Quantum Max Cut on a graph with 6 vertices and 9 edges, with weights

On 6 qubits, hᵢⱼ = (1 − SWAPᵢⱼ)/2 projects on a singlet. Bound the top eigenvalue λ of Σ w hᵢⱼ over the 9 edges:
w = 2 on 2–5, 2–6, 4–5, 4–6, 5–6
w = 1 on 1–2, 1–4, 2–3, 3–4

Bounds are rounded outwards (lower ones down, upper ones up). Percentages come from the printed bounds, and the share of λ that the matching achieves is rounded down.

Any state's score bounds λ from below. A maximum cut, {1,3,5,6} | {2,4}, misses 5–6, and scores 12/2 as a product state. Singlets on the matching 2–6, 4–5 leave 1/4 on the other edges, and score 4 + 10/4 = 6.5.

From above, a star of d edges has Σh ≤ (d+1)/2, so the positive parts of 2⟨h⟩ − 1 form a fractional matching. Its dual, yᵢ + yⱼ ≥ w with y = 1 on {2,4,5,6} (0 elsewhere), gives λ ≤ (14 + 4)/2 = 9.

Squares of Hermitian operators are nonnegative, and expand by h² = h and {hᵢⱼ, hᵢₖ} = (hᵢⱼ + hᵢₖ − hⱼₖ)/2. Images are under the 8 symmetries generated by (5 6), (2 4) and (1 3).
  (6 − 2(h₁₂ + h₂₃) − 3(h₂₅ + h₂₆))² = 36 − 12(h₁₂ + h₂₃) − 16.5(h₂₅ + h₂₆) − 2h₁₃ − 3(h₁₅ + h₁₆ + h₃₅ + h₃₆) − 4.5h₅₆, weight 4, 2 images
  (3 − 2(h₂₅ + h₂₆ + h₅₆))² = 9 − 6(h₂₅ + h₂₆ + h₅₆), weight 5, 2 images
The weighted sum is ≥ 0, with constant 2×4×36 + 2×5×9 = 378. Dropping non-edges, each coefficient of −h should reach 48w:
  1–2, 1–4, 2–3, 3–4: 4×12 = 48
  2–5, 2–6, 4–5, 4–6: 4×16.5 + 5×6 = 96
  5–6: 2×4×4.5 + 2×5×6 = 96
So λ ≤ 378/48 = 7.875.

Diagonalization certifies 7.64575 ≤ λ ≤ 7.64576. Measured from the lower end, the stars are 18% off and these squares 3.0%. At level k of a hierarchy, a semidefinite program finds the best sum of squares of degree-k polynomials in Paulis or swaps:
  Pauli level 1 (6 moments): λ ≤ 11.0001, 44% off
  swap level 1 (18 moments): λ ≤ 7.6582, 0.16% off
  Pauli level 2 (18 moments): λ ≤ 7.6511, 0.070% off
  swap level 2 (23 moments, 0.1 s): λ ≤ 7.64576, <0.001% off

Uncertified ⟨h⟩ at swap level 1 (in brackets, the top eigenstate), for one edge of each symmetry class: 0.53 (0.54) on 1–2, 0.69 (0.69) on 2–5, 0.00 (0.00) on 5–6.

Total spin 3 scores 0. For each lower total spin S, the top eigenvalue, and its bound from swap level 1 with ⟨hS²⟩ = S(S+1)⟨h⟩ imposed:
  S = 2, irrep [5,1], dimension 6 − 1 = 5: x/2 ≈ 4.732, where x² − 12x + 24 = 0; bound 4.733
  S = 1, irrep [4,2], dimension 15 − 6 = 9: x/2 ≈ 7.646, where x² − 20x + 72 = 0; bound 7.659
  S = 0, irrep [3,3], dimension 20 − 15 = 5: 7; bound 7.001
Only S = 1 has a bound reaching λ.

By the printed squares alone, the matching achieves 6.5/7.875 ≥ 82.5% of λ.